Frustrating spins 3/2 on a 5-site fragment of the triangular lattice

All 5 sites have spin s = 3/2. H = Σ J Sᵢ·Sⱼ over 6 bonds:
J = 1 on 1–2, 1–3, 2–4, 3–4, 3–5
J = x on 2–3
As x rises from 0, bound the first point x* at which the ground state's total spin changes.

Bounds are rounded outwards (lower ones down, upper ones up), and the intercepts and slopes of the states' lines are rounded up. Percentages come from the printed bounds.

Write H = A + xB. For x ≤ 0, Lieb–Mattis applies to the sublattices {1,4,5} and {2,3}, of spins 3×3/2 = 9/2 and 2×3/2 = 3, so S = 3/2. Let E be the lowest energy with S = 3/2, and F that of the other 7 sectors. Certified diagonalization (<0.1 s) gives, at x = 0:
S | multiplets | energy ≥ | slope ⟨B⟩ ≤
1/2 | 20 | −12.325 | 2.060
3/2 | 34 | −14.037 | 2.151
5/2 | 36 | −12.229 | 1.978
7/2 | 30 | −9.523 | 1.853
9/2 | 20 | −5.852 | 1.813
The 3 sectors left out have energy ≥ −1.172.

Split B into solvable pieces:
  S₂·S₃ ≥ −(3/2)×(3/2 + 1) = −3.75
So B ≥ −3.75. By Weyl, F ≥ −12.325 − 3.75x while E's state at x = 0 gives E ≤ −14.036 + 2.151x, so x* ≥ 1.711/5.901 ≥ 0.289.

E and F are concave, so they lie above their chords and below their states' lines ⟨A⟩ + x⟨B⟩. The spin holds while one of E's lines is under F's chords, and has changed once one of F's lines is under E's chords. A coarse scan first finds the spin changed at x = 1.5, so start there.
x = 1.5: E ≥ −11.316 with line −12.329 + 0.677x, and F ≥ −11.322 (S = 5/2) with line −9.806 − 1.01x.
  −14.036 + 2.151x minus F's chord is −1.711 at 0 and 0.5125 at 1.5, so x* ≥ 1.5×1.711/2.2235 ≥ 1.15.
  −9.806 − 1.01x minus E's chord is 4.231 at 0 and −0.005 at 1.5, so x* ≤ 1.5×4.231/4.236 ≤ 1.50.
x = 1.3: E ≥ −11.521 with line −13.241 + 1.324x, and F ≥ −11.144 (S = 5/2) with line −10.162 − 0.755x.
  [0, 1.3] is safe: at worst, at 1.3, −11.519 < −11.144.
  −12.329 + 0.677x minus F's chord is −0.3049 at 1.3 and 0.0085 at 1.5, so x* ≥ 1.3 + 0.2×0.3049/0.3134 ≥ 1.4945.
  −9.806 − 1.01x minus E's chord is 0.402 at 1.3 and −0.005 at 1.5, so x* ≤ 1.3 + 0.2×0.402/0.407 ≤ 1.4976.

So 1.4945 ≤ x* ≤ 1.4976. The width is 0.21% of the lower end, and Weyl's bound reached 19% of that end. To first order in x, S = 5/2 would cross at (−12.229 + 14.037)/(2.151 − 1.978) ≈ 10.5. Classical spins start to cant near 1.00. Further diagonalization finds a ground state with S = 5/2 at x = 1.51, 2, 3, 5 and 10.